Band minimum with anisotropic spin–orbit coupling, in a hexagonal lattice with plane group p31m

A spin-½ particle in the infinite plane has H = p² + 0.3 p₁σy − 0.15 p₂σx + V, where p₁ and p₂ are the components of −i∇ along ∇x and across it (on the side of ∇y), and

V = 0.6 C₁ − 0.5 C₂
C₁ = sin(2x − y) − sin(x − 2y) − sin(x + y)
C₂ = cos(3x − 2y) + cos(3x − y) + cos(2x − 3y) + cos(2x + y) + cos(x − 3y) + cos(x + 2y)

The coordinates are the phases bᵢ·r of the cell's reciprocal basis, so ∇² = ∂x² + ∂x∂y + ∂y², with energies in units of ħ²b₁²/2m. Reciprocal vectors G = (h, j) have integer entries, and |G|² = h² + hj + j². Bound its least energy E₁ over all Bloch vectors.

Bounds are rounded outwards (lower ones down, upper ones up), and squared distances are rounded up. Percentages come from the printed numbers.

Term by term V ≥ −(0.6×3 + 0.5×6) = −4.8, and subdividing the cell proves V ≥ v = −3.01. First bound E₀, the least energy of p² + V, whose eigenfunction is positive and so fully symmetric.

function | t = p² | mean square
f₁ = 1 | 0 | 1
f₂ = cos(2x − y) + cos(x − 2y) + cos(x + y) | 3 | 3/2
f₃ = sin(2x − y) − sin(x − 2y) − sin(x + y) | 3 | 3/2
f₄ = cos(3x − 2y) + cos(3x − y) + cos(2x − 3y) + cos(2x + y) + cos(x − 3y) + cos(x + 2y) | 7 | 3
f₅ = sin(3x − 2y) + sin(3x − y) − sin(2x − 3y) − sin(2x + y) − sin(x − 3y) − sin(x + 2y) | 7 | 3
f₆ = cos 3x + cos 3y + cos(3x − 3y) | 9 | 3/2
f₇ = cos(4x − 2y) + cos(2x − 4y) + cos(2x + 2y) | 12 | 3/2
f₈ = sin(4x − 3y) + sin(4x − y) − sin(3x − 4y) − sin(3x + y) − sin(x − 4y) − sin(x + 3y) | 13 | 3
f₉ = sin(5x − 3y) + sin(5x − 2y) − sin(3x − 5y) − sin(3x + 2y) − sin(2x − 5y) − sin(2x + 3y) | 19 | 3

C₁f₁ = f₃
C₂f₁ = f₄
Vf₁ = 0.6 f₃ − 0.5 f₄
C₁f₃ = (3/2) f₁ − f₂ + f₆ − (1/2) f₇
C₂f₃ = −(1/2) f₅ − (1/2) f₈ + (1/2) f₉
Vf₃ = 0.9 f₁ − 0.6 f₂ + 0.25 f₅ + 0.6 f₆ − 0.3 f₇ + 0.25 f₈ − 0.25 f₉

Orthogonal to f₁ and f₃, p² + V ≥ t + v ≥ 1 − 3.01 = −2.01. So E = −2.011 is a lower bound if the Schur complement of p² + V − E on f₁ and f₃ is nonnegative. Each other function lowers that by at most the product of its couplings over t + v − E, which leaves [[a, b], [b, c]], with
a = 2.011 − 0.75/6.001 ≥ 1.886
c = 7.5165 − 0.54/2.001 − 0.1875/6.001 − 0.54/8.001 − 0.135/11.001 − 0.1875/12.001 − 0.1875/18.001 ≥ 7.1095
b = 0.9
As a > 0 and ac ≥ b², E₀ ≥ −2.011. From above, f₁ + u f₃ has energy (1.8 u + 4.5 u²)/(1 + 1.5 u²), and u = −0.19 gives E₀ ≤ −0.170. More functions give −0.28466 ≤ E₀ ≤ −0.28465.

Without V the least energy is min [p² − 0.3 |p|] = −0.0225, so E₁ ≥ −3.0325. Multiplying the minimizing spinor plane wave by that eigenfunction gives E₁ ≤ E₀ − 0.0225 ≤ −0.3071. Completing squares, H = (p₁ + 0.15σy)² + (p₂ − 0.075σx)² − 0.028125 + V. A gauge field, even a matrix one, can't bring the kinetic energy below that of the spinor's modulus, so this diamagnetic inequality gives E₁ ≥ E₀ − 0.028125 ≥ −0.3128. Or give a share s of p² to the spin terms and the rest to V, and add the two parts' least energies. These rows include the best of s = 0.1, 0.2, …, 0.9:

s | spin part ≥ | lattice part ≥ | E₁ ≥
0.2 | −0.1125 | −0.3511 | −0.4636
0.4 | −0.0563 | −0.4543 | −0.5106

V's symmetries that keep the two axes, with the spin turned to match, and time reversal leave 1/4 of the zone, a quadrilateral with corners Γ = (0, 0), M = (1/2, 0), K = (1/3, 1/3) and K′ = (−1/3, 2/3). Keep 218 spinor waves, and use H ≥ p² − 0.3 |p| − 3.01 on the rest, with |p| ≥ |G| − max |k|, in a Schur complement at energy 0.4, to get a lower matrix. Cut the domain into cells, and let μ be the lower matrix's least eigenvalue at k, which is at most the lowest band there. For any point c, μ − |k − c|² is concave in k, so its least value at the corners bounds the whole cell. With rounded entries, eight triangles give E₁ ≥ −0.3091:

corners | μ there | c | squared distance to c | least difference
(−1/6, 1/3), (1/6, 1/6), K′ | −0.2548, −0.2842, −0.1448 | (0.06, 0.28) | 0.0422, 0.0122, 0.1522 | −0.2970
Γ, (1/8, 0), (1/12, 1/12) | −0.2887, −0.3075, −0.3043 | (0.12, 0.02) | 0.0172, 0.0004, 0.0031 | −0.3079
Γ, (1/6, 1/6), (−1/6, 1/3) | −0.2887, −0.2842, −0.2548 | (0.06, 0.1) | 0.0196, 0.0230, 0.0530 | −0.3083
(1/12, 1/12), (1/4, 0), (1/6, 1/6) | −0.3043, −0.2994, −0.2842 | (0.15, 0.05) | 0.0034, 0.0075, 0.0159 | −0.3077
(1/8, 0), (1/4, 0), (1/12, 1/12) | −0.3075, −0.2994, −0.3043 | (0.15, 0.02) | 0.0016, 0.0084, 0.0043 | −0.3091
(1/6, 1/6), K, K′ | −0.2842, −0.1448, −0.1448 | (0.06, 0.28) | 0.0122, 0.0922, 0.1522 | −0.2970
(1/6, 1/6), M, K | −0.2842, −0.2048, −0.1448 | (0.17, 0.16) | 0.0001, 0.0817, 0.0851 | −0.2865
(1/4, 0), M, (1/6, 1/6) | −0.2994, −0.2048, −0.2842 | (0.24, 0.02) | 0.0003, 0.0628, 0.0162 | −0.3004

Ritz's value at about (0.150, 0), found by the bisection below, gives E₁ ≤ −0.307942. The slack is the distance to the best upper bound, as a share of E₀ − E₁ ≈ 0.0233. Now bisect the worst cell repeatedly, each half keeping its parent's bound if that is better. Here the corner values and distances aren't rounded.

method | E₁ ≥ | slack | time
diamagnetic | −0.3128 | 21% | –
sharing, s = 0.2 | −0.4636 | 668% | –
two triangles | −0.3246 | 71% | 69 ms
eight triangles | −0.30854 | 2.6% | 0.4 s
30 triangles | −0.307948 | 0.026% | 1.5 s

So −0.307948 ≤ E₁ ≤ −0.307942. At Γ the band is at least −0.2887, so the minimum isn't there. The spin terms gain between 1.03 and 1.04 times what they do without V. At other couplings:

spin–orbit terms times | E₀ − E₁ | without V | a near-best k
0.5 | [0.0058, 0.0059] | 0.0056 | (0.08, 0)
1 | [0.0232, 0.0233] | 0.0225 | (0.15, 0)
1.5 | [0.0524, 0.0525] | 0.0506 | (0.22, 0)